Weighted clusters for the spin-1/2 XXZ model on the J₁–J₂–J₃ honeycomb lattice, J = (1, 0.5, 0.5), Δ = 3

Spins 1/2 sit on the infinite J₁–J₂–J₃ honeycomb lattice. Its 2D cell has two sites (A1, A2), and A2(−1,0) is A2 shifted by (−1,0) cells. Each cell's twelve bonds form three symmetry classes:
class 1, J₁ = 1: A1–A2, A1–A2(−1,0), A1–A2(0,−1) (first neighbours, making a connected net)
class 2, J₂ = 0.5: A1–A1(1,0), A1–A1(0,1), A1–A1(1,−1), A2–A2(1,0), A2–A2(0,1), A2–A2(1,−1) (second neighbours, making separate nets)
class 3, J₃ = 0.5: A1–A2(1,−1), A1–A2(−1,1), A1–A2(−1,−1) (third neighbours, making separate nets)
H = Σ J (SˣᵢSˣⱼ + SʸᵢSʸⱼ + Δ SᶻᵢSᶻⱼ) counts each bond once, with Δ = 3 and ħ = 1. Bound the ground-state energy per site, e.

Bounds are rounded outwards (lower ones down, upper ones up), and a tiny safety margin can shift even round values. Gaps and percentages come from the printed numbers.

Let t₁, t₂, t₃ be the means of ⟨SˣSˣ + SʸSʸ⟩ over each class and z₁, z₂, z₃ those of ⟨SᶻSᶻ⟩ over each class. Then e = 1.5 t₁ + 1.5 t₂ + 0.75 t₃ + 4.5 z₁ + 4.5 z₂ + 2.25 z₃. One bond splits by its total Sᶻ, with levels −1.25, −0.25, 0.75 in class 1; −0.625, −0.125, 0.375 in classes 2 and 3. Term by term, e ≥ −(3/2) × 1.25 − (9/2) × 0.625 = −4.6875.

Any state bounds e from above. These repeat a unit along the given cell vectors, perhaps with commuting or disjoint gates on top, so that interval arithmetic can evaluate them on the infinite lattice.
optimized unit | repeated by | e ≤
two unentangled spins | (1,0) (0,1) | −0.5625 + 10⁻⁶
two spins with 12 commuting gates exp(−iθSᶻSᶻ), one a bond, in local axes | (1,0) (0,1) | −0.6863
one 14-site cluster | (2,−3) (1,2) | −0.7078
one 16-site cluster joined by three 4-site gates | (2,0) (2,−4) | −0.7214

For Anderson's cluster bound, spread one cell's total couplings, 3 for t₁, 3 for t₂, 1.5 for t₃, 9 for z₁, 9 for z₂ and 4.5 for z₃, over the matching terms in a cluster, to make an operator W. Averaged over its symmetry copies, ⟨W⟩ = 2e in the ground state, so e ≥ λ/2 for its lowest eigenvalue λ. The weights can be tuned, and other terms added with weights that cancel over equivalent places, since neither changes that average. These are six of 50 clusters tried with tuned weights, each the best trade-off of bound and simplicity in its size range, except V, picked as a weaker contrast:
I, A1 with four of its twelve neighbours: A1, A2(−1,0), A2(0,−1), A1(−1,0), A1(0,−1)
II, a 6-site simplex: A1, A2, A1(1,0), A2(0,−1), A1(1,−1), A2(1,−1)
III, a triangle with six of its 19 neighbours: A1, A2, A2(1,−1), A1(1,0), A2(0,−1), A1(1,−1), A1(0,1), A2(−1,0), A2(−1,1)
IV, A1 with eleven of its twelve neighbours: A1, A2, A2(−1,0), A2(0,−1), A1(−1,0), A1(0,−1), A1(1,−1), A1(−1,1), A1(1,0), A1(0,1), A2(1,−1), A2(−1,1)
V, a 6-site simplex with six of its 18 neighbours: A1, A2, A1(1,0), A2(0,−1), A1(1,−1), A2(1,−1), A1(0,1), A1(0,−1), A2(1,0), A2(−1,0), A1(2,−1), A2(1,−2)
VI, A1 with its twelve neighbours and one further site: A1, A2, A2(−1,0), A2(0,−1), A2(−1,−1), A1(−1,0), A1(0,−1), A1(1,−1), A1(−1,1), A1(1,0), A1(0,1), A2(1,−1), A2(−1,1), A1(1,1)

The table has certified lower bounds on e, with the number of free weights in brackets. The gap is from a row's best bound to the best trial state's energy, relative to that energy's magnitude, 0.7214.
cluster | sites | bonds by class | equal weights | tuned weights | added pair terms | added four-site terms | gap | seconds
I | 5 | 4+4+2 | −0.9376 | −0.9376 (6) | none free | −0.9376 (12) | 30% | 0.1
II | 6 | 6+6+3 | −0.9376 | none free | none free | none free | 30% | 0.2
III | 9 | 9+12+5 | −1.0272 | −0.8347 (46) | −0.8342 (58) | not run | 16% | 1
IV | 12 | 13+19+8 | −0.9741 | −0.7990 (38) | −0.7978 (58) | not run | 11% | 7
V | 12 | 12+18+9 | −1.0671 | −0.8798 (6) | none free | −0.8624 (40) | 20% | 4
VI | 14 | 15+23+10 | −0.9682 | −0.7834 (48) | −0.7821 (84) | not run | 8.4% | 47
On VI, tuned weights close 75% of the gap from −0.9682 and added pair terms 0.53%. The 9 sites of III beat the 12 of V by 0.0282.

Number the sites of I from 1 to 5. Equal weights put 0.75 for t₁ on 1–2, 1–3, 2–4, 3–5; 0.75 for t₂ on 1–4, 1–5, 2–3, 4–5; 0.75 for t₃ on 2–5, 3–4; 2.25 for z₁ on 1–2, 1–3, 2–4, 3–5; 2.25 for z₂ on 1–4, 1–5, 2–3, 4–5; 2.25 for z₃ on 2–5, 3–4. For total Sᶻ = 1/2, 3/2, 5/2, W's lowest levels are −1.8750, 0.7500, 5.6250. Interval Cholesky factorization proves W ≥ −1.8751, so e ≥ −0.9376.

The best lower bound is the table's entry for VI with added pair terms, whose certificate isn't printed. So −0.7821 ≤ e ≤ −0.7214, which is 0.1589 to 0.2196 below the unentangled state's −0.5625. Diagonalizing 14 sites with periods (2,−3) (1,2) gives an uncertified −0.7524.
uncertified mean | optimum of cluster VI | best trial state | difference × coefficient in e
t₁ | −0.1848 | −0.1781 | 0.0101
t₂ | 0.0291 | 0.0373 | 0.0123
t₃ | −0.0640 | −0.0400 | 0.0180
z₁ | −0.1082 | −0.1517 | −0.1958
z₂ | 0.0189 | 0.0934 | 0.3353
z₃ | −0.0437 | −0.0968 | −0.1195
The last column adds up to 0.0604, which differs from cluster VI's gap of 0.0607 owing to rounding.

Retuning cluster IV, without added terms, at other values of Δ gives these bounds, beside some of its uncertified means:
Δ | e ≥ | z₁ | z₂ | z₃
0 | −0.3219 | −0.09 | 0.02 | −0.04
1 | −0.4714 | −0.10 | 0.02 | −0.05
2 | −0.6325 | −0.10 | 0.02 | −0.06
4 | −0.9688 | −0.10 | 0.02 | −0.06
5 | −1.1411 | −0.10 | 0.02 | −0.06
7 | −1.4910 | −0.11 | 0.02 | −0.06
Used as a trial state at another Δ, the original ground state has energy e + (1.5 z₁ + 1.5 z₂ + 0.75 z₃)(Δ − 3), which can't be below that row's bound. Since e ≤ −0.7214, Δ = 7 gives 1.5 z₁ + 1.5 z₂ + 0.75 z₃ ≥ (−1.4910 + 0.7214)/4 ≥ −0.193 and Δ = 0 gives 1.5 z₁ + 1.5 z₂ + 0.75 z₃ ≤ (−0.3219 + 0.7214)/(−3) ≤ −0.133.